The spectral gap from a supersymmetric partner

(a) On the line let W = −(1/4)e^(−x) + 2 + 3e^x and H₋ = −d²/dx² + W² − W′. Bound the gap Δ above its ground state.
(b) As in (a), with W = −e^(−x) + 2 + 3e^x.
(c) As in (a), with W = −3e^(−x) + 2 + 3e^x.

Bounds are rounded outwards (lower ones down, upper ones up). Percentages come from the rounded numbers as printed.

(a) With Q = d/dx + W, H₋ = Q†Q annihilates the normalizable exp(−∫W). QQ† has the same spectrum without that zero, so Δ is the lowest level of H = QQ† = −d²/dx² + V, with V = W² + W′. Put y = e^(−x) > 0, so that y′ = −y and V = y²/16 − 3y/4 + 5/2 + 15/y + 9/y².

As H = H₋ + 2W′ and
  y(2W′ − 24/7) = y²/2 − 24y/7 + 6 = (1/2)(y − 24/7)² + 6/49 ≥ 0
the Bakry–Émery bound is Δ ≥ 24/7 > 3.42.

For real w(x), integrating ‖ψ′ + wψ‖² by parts gives H = A†A + U, with A = d/dx + w and U = V + w′ − w². As A†A ≥ 0, Δ ≥ inf U, and a number lies under U if the difference can be written with no negative term.

With w = by + a, U = (1/16 − b²)y² − (2ab + b + 3/4)y + 5/2 − a² + 15/y + 9/y², and inf U is largest near a = 1.73 and b = −0.250. For w = 7/4 − y/4,
  w′ = y/4 and w² = y²/16 − 7y/8 + 49/16
  U = 3y/8 − 9/16 + 15/y + 9/y²
  y²(U − 35/8) = 3y³/8 − 79y²/16 + 15y + 9 = (3/8)y(y − 34/5)² + (13/80)(y − 36/5)² + 72/125 ≥ 0
so Δ ≥ 35/8 > 4.37.

With w = ky + b + a/y, U = (1/16 − k²)y² − (2bk + k + 3/4)y − 2ak − b² + 5/2 + (−2ab + a + 15)/y + (9 − a²)/y², and inf U is largest near a = 3.00, b = 1.38 and k = −0.250. For w = −y/4 + 4/3 + 3/y,
  w′ = y/4 + 3/y and w² = y²/16 − 2y/3 + 5/18 + 8/y + 9/y²
  U = y/6 + 20/9 + 10/y
  y(U − 24/5) = y²/6 − 116y/45 + 10 = (1/6)(y − 116/15)² + 22/675 ≥ 0
so Δ ≥ 24/5 = 4.8.

No orthogonality is needed for an upper bound on the partner. Take ψ = φ = y^(8/3) e^(−y/3), so that ψ′/φ = y/3 − 8/3. Averaging over the normalized φ², ⟨yⁿ⁺¹⟩/⟨yⁿ⟩ = (3n + 16)/2, so ⟨1/y²⟩ = 2/65, ⟨1/y⟩ = 2/13, ⟨y⟩ = 8 and ⟨y²⟩ = 76. Then
  kinetic = ⟨y²/9 − 16y/9 + 64/9⟩ = 76/9 − 128/9 + 64/9 = 4/3
  potential = ⟨y²/16 − 3y/4 + 5/2 + 15/y + 9/y²⟩ = 19/4 − 6 + 5/2 + 30/13 + 18/65 = 997/260
and Δ ≤ 4/3 + 997/260 = 4031/780 < 5.17.

So 4.80 ≤ Δ ≤ 5.17, a gap of 7.2% of Δ itself. Numerically (uncertified) Δ ≈ 5.107. On the same scale the lower bounds 3.42, 4.37 and 4.80 miss it by 33%, 14% and 6.0%, and the upper by 1.2%.

(b) Put y = e^(−x) > 0, so that y′ = −y and V = y² − 3y − 2 + 15/y + 9/y².

As H = H₋ + 2W′ and
  y(2W′ − 48/7) = 2y² − 48y/7 + 6 = 2(y − 12/7)² + 6/49 ≥ 0
the Bakry–Émery bound is Δ ≥ 48/7 > 6.85.

With w = ky + b + a/y, U = (1 − k²)y² − (2bk + k + 3)y − 2ak − b² − 2 + (−2ab + a + 15)/y + (9 − a²)/y², and inf U is largest near a = 3.00, b = 1.58 and k = −1.00. For w = −y + 3/2 + 3/y,
  w′ = y + 3/y and w² = y² − 3y − 15/4 + 9/y + 9/y²
  U = y + 7/4 + 9/y
  y(U − 31/4) = y² − 6y + 9 = (y − 3)² ≥ 0
so Δ ≥ 31/4 = 7.75.

Take ψ = φ = y^(14/3) e^(−5y/3), so that ψ′/φ = 5y/3 − 14/3. Averaging over the normalized φ², ⟨yⁿ⁺¹⟩/⟨yⁿ⟩ = (3n + 28)/10, so ⟨1/y²⟩ = 2/11, ⟨1/y⟩ = 2/5, ⟨y⟩ = 14/5 and ⟨y²⟩ = 217/25. Then
  kinetic = ⟨25y²/9 − 140y/9 + 196/9⟩ = 217/9 − 392/9 + 196/9 = 7/3
  potential = ⟨y² − 3y − 2 + 15/y + 9/y²⟩ = 217/25 − 42/5 − 2 + 6 + 18/11 = 1627/275
and Δ ≤ 7/3 + 1627/275 = 6806/825 < 8.25.

So 7.75 ≤ Δ ≤ 8.25, a gap of 6.1% of Δ itself. Numerically (uncertified) Δ ≈ 8.182. On the same scale the lower bounds 6.85 and 7.75 miss it by 16% and 5.3%, and the upper by 0.83%.

(c) Put y = e^(−x) > 0, so that y′ = −y and V = 9y² − 9y − 14 + 15/y + 9/y².

As H = H₋ + 2W′ and
  y(2W′ − 12) = 6y² − 12y + 6 = 6(y − 1)² ≥ 0
the Bakry–Émery bound is Δ ≥ 12.

With w = ky + b + a/y, U = (9 − k²)y² − (2bk + k + 9)y − 2ak − b² − 14 + (−2ab + a + 15)/y + (9 − a²)/y², and inf U is largest near a = 3.00, b = 1.72 and k = −3.00. For w = −3y + 5/3 + 3/y,
  w′ = 3y + 3/y and w² = 9y² − 10y − 137/9 + 10/y + 9/y²
  U = 4y + 11/9 + 8/y
  y(U − 25/2) = 4y² − 203y/18 + 8 = 4(y − 203/144)² + 263/5184 ≥ 0
so Δ ≥ 25/2 = 12.5.

Take ψ = φ = y⁷ e^(−5y), so that ψ′/φ = 5y − 7. Averaging over the normalized φ², ⟨yⁿ⁺¹⟩/⟨yⁿ⟩ = (n + 14)/10, so ⟨1/y²⟩ = 25/39, ⟨1/y⟩ = 10/13, ⟨y⟩ = 7/5 and ⟨y²⟩ = 21/10. Then
  kinetic = ⟨25y² − 70y + 49⟩ = 105/2 − 98 + 49 = 7/2
  potential = ⟨9y² − 9y − 14 + 15/y + 9/y²⟩ = 189/10 − 63/5 − 14 + 150/13 + 75/13 = 1249/130
and Δ ≤ 7/2 + 1249/130 = 852/65 < 13.11.

So 12.50 ≤ Δ ≤ 13.11, a gap of 4.7% of Δ itself. Numerically (uncertified) Δ ≈ 13.003. On the same scale the lower bounds 12.00 and 12.50 miss it by 7.7% and 3.9%, and the upper by 0.82%.